Quantum free energy of scalar vibrations on the medial martini lattice with two types of bond at T = 1/8

The infinite medial martini lattice has sites A to F in each cell (r₁,r₂). With a bare letter meaning cell 0, the bonds of type 1 are the translates of A–B, A–C, A–E(1,−1), A–F(0,−1), B–E, C–F, D–E, D–F and E–F(−1,0); those of type 2 are the translates of B–C, B–D and C–D. Each site has one displacement u, with mass 1 and a pinning energy (1/2)u². Bonds have energy ½κ(u − u′)², with κ = 2 on type 1 and 1 on type 2. With ħ and Boltzmann's constant 1, bound W, the excess of the quantum over the classical free energy per mode.

Bounds are rounded outwards (lower ones down, upper ones up), and the gaps between them come from the printed numbers. The factor by which the site weights grow is rounded up to a multiple of 1/2.

W is the mean of g = T ln(sinh y/y), y = 4√x, over the eigenvalues x = ω² of D, the matrix of force constants. As a sum of T ln(1 + x/ν²) over Matsubara frequencies ν, g(x) has derivatives of alternating sign. The absolute entries of D map the site weights (3, 2, 2, 2, 3, 3) to (47, 30, 30, 30, 47, 47), at most 16 times as much, so x ≤ 16, and pinning gives x ≥ 1.

Summing the squares in a row of Dᵏ gives the diagonal of D²ᵏ.
At A, E and F, D²: 9² + 4×2² = 97; D⁴: 97² + 2×32² + 2×30² + 7×4² = 13369; D⁶: 1121² + 2×434² + 2×386² + 6×88² + 72² + 10×8² = 1983633.
At B, C and D, D²: 7² + 2×2² + 2×1² = 59; D⁴: 59² + 2×30² + 2×9² + 5×4² = 5523; D⁶: 551² + 2×386² + 4×88² + 72² + 2×61² + 10×8² = 645835.

For k = 0, 1, …, the moments mₖ = ⟨xᵏ⟩ begin 1, 8, 78, 836, 9446, 110268, 1314734, 15898996. The means of (16 − x)xᵏ begin 8, 50, 412, 3930, 40868, 449554. Those of (x − 1)xᵏ begin 7, 70, 758, 8610, 100822, 1204466, and with both factors 42, 362, 3518, 36938.

A Gauss, Radau or Lobatto rule replaces the spectrum by a few weighted nodes with the same moments up to order K, fixing none, one or both ends of x's range as nodes. The others are the roots of a polynomial that is orthogonal under the weight which vanishes at those ends. The rule integrates a Hermite interpolant of g, whose remainder has one sign, so rules with a node at 1 give lower bounds and the others upper bounds.
K = 1: Lobatto gives (8/15) g(1) + (7/15) g(16) ≈ 0.128 + 0.731, so W ≥ 0.859.
   Gauss gives g(8), so W ≤ 1.025.
K = 2: Radau gives (2/9) g(1) + (7/9) g(10) ≈ 0.053 + 0.916, so W ≥ 0.969.
   Radau gives (32/39) g(25/4) + (7/39) g(16) ≈ 0.7184 + 0.2812, so W ≤ 1.000.
K = 3: Lobatto gives (199/1200) g(1) + 0.74685 g(181/21) + (203/2325) g(16) ≈ 0.0398 + 0.8016 + 0.1368, so W ≥ 0.978.
   Gauss, from the roots of 7x² − 106x + 302, gives 0.4431 g((53 − √695)/7) + 0.5569 g((53 + √695)/7) ≈ 0.2800 + 0.7083, so W ≤ 0.989.
K = 4: Radau, from the roots of 203x² − 3605x + 14068, gives (531/5333) g(1) + 0.4656 g(5.790) + 0.43487 g(11.968) ≈ 0.0239 + 0.3880 + 0.5717, so W ≥ 0.9836.
   Radau, from the roots of 199x² − 2710x + 6689, gives 0.3625 g(3.238) + 0.6003 g(10.38) + 0.03720 g(16) ≈ 0.2053 + 0.7232 + 0.0583, so W ≤ 0.9868.
K = 5: Lobatto, from the roots of 2089x² − 34735x + 124404, gives 0.08657 g(1) + 0.4160 g(5.221) + 0.4826872 g(11.40686) + 0.014722 g(16) ≈ 0.02078 + 0.32417 + 0.61621 + 0.02307, so W ≥ 0.9842.
   Gauss, from the roots of 531x³ − 11536x² + 70081x − 104756, gives 0.2110 g(2.228) + 0.42625 g(7.1997) + 0.36277 g(12.297) ≈ 0.0921 + 0.4085 + 0.4849, so W ≤ 0.9855.
K = 6: Radau, from the roots of 2855x³ − 67774x² + 478895x − 961644, gives 0.05492 g(1) + 0.2306 g(3.440) + 0.37935 g(7.8909) + 0.335151 g(12.4075) ≈ 0.01318 + 0.13610 + 0.38523 + 0.45041, so W ≥ 0.98492.
   Radau, from the roots of 59575x³ − 1249184x² + 7248685x − 10237524, gives 0.191935 g(2.090) + 0.412485 g(6.816) + 0.3915653 g(12.06215) + 0.00401421 g(16) ≈ 0.08001 + 0.38175 + 0.51725 + 0.00629, so W ≤ 0.98530.

Gaps are relative to the last row's midpoint, W ≈ 0.985, and some odd K are skipped.
K | W ≥ | W ≤ | gap/W
6 | 0.98492 | 0.98530 | 0.039%
7 | 0.98500 | 0.98517 | 0.017%
8 | 0.985088 | 0.985150 | 0.0063%
10 | 0.985113 | 0.985126 | 0.0013%
12 | 0.9851178 | 0.9851202 | 0.00024%
13 | 0.98511810 | 0.98511901 | 9.2×10⁻⁵%
These rules and 20 exact moments took 0.1 s. The Wigner–Kirkwood series begins 8/3 − 208/15 + 428032/2835 − 9672704/4725 ≈ −1907, with growing terms. Over a range of T, K = 8 gives:
T | W ≥ | W ≤
1/2 | 0.531991 | 0.531992
1/4 | 0.778493 | 0.778502
1/8 | 0.985088 | 0.985150
1/16 | 1.13159 | 1.13171
1/32 | 1.22650 | 1.22665

Doubling the mass of every C changes the moments to 1, 89/12, 1685/24, 35651/48, 798913/96, …, and K = 13 then gives 0.9302002 ≤ W′ ≤ 0.9302031. The reduced isotopic partition-function ratio r per C has ln r = 6(W − W′)/T, so 2.63592 ≤ ln r ≤ 2.63611, where Bigeleisen and Mayer's first-order formula gives 9.33.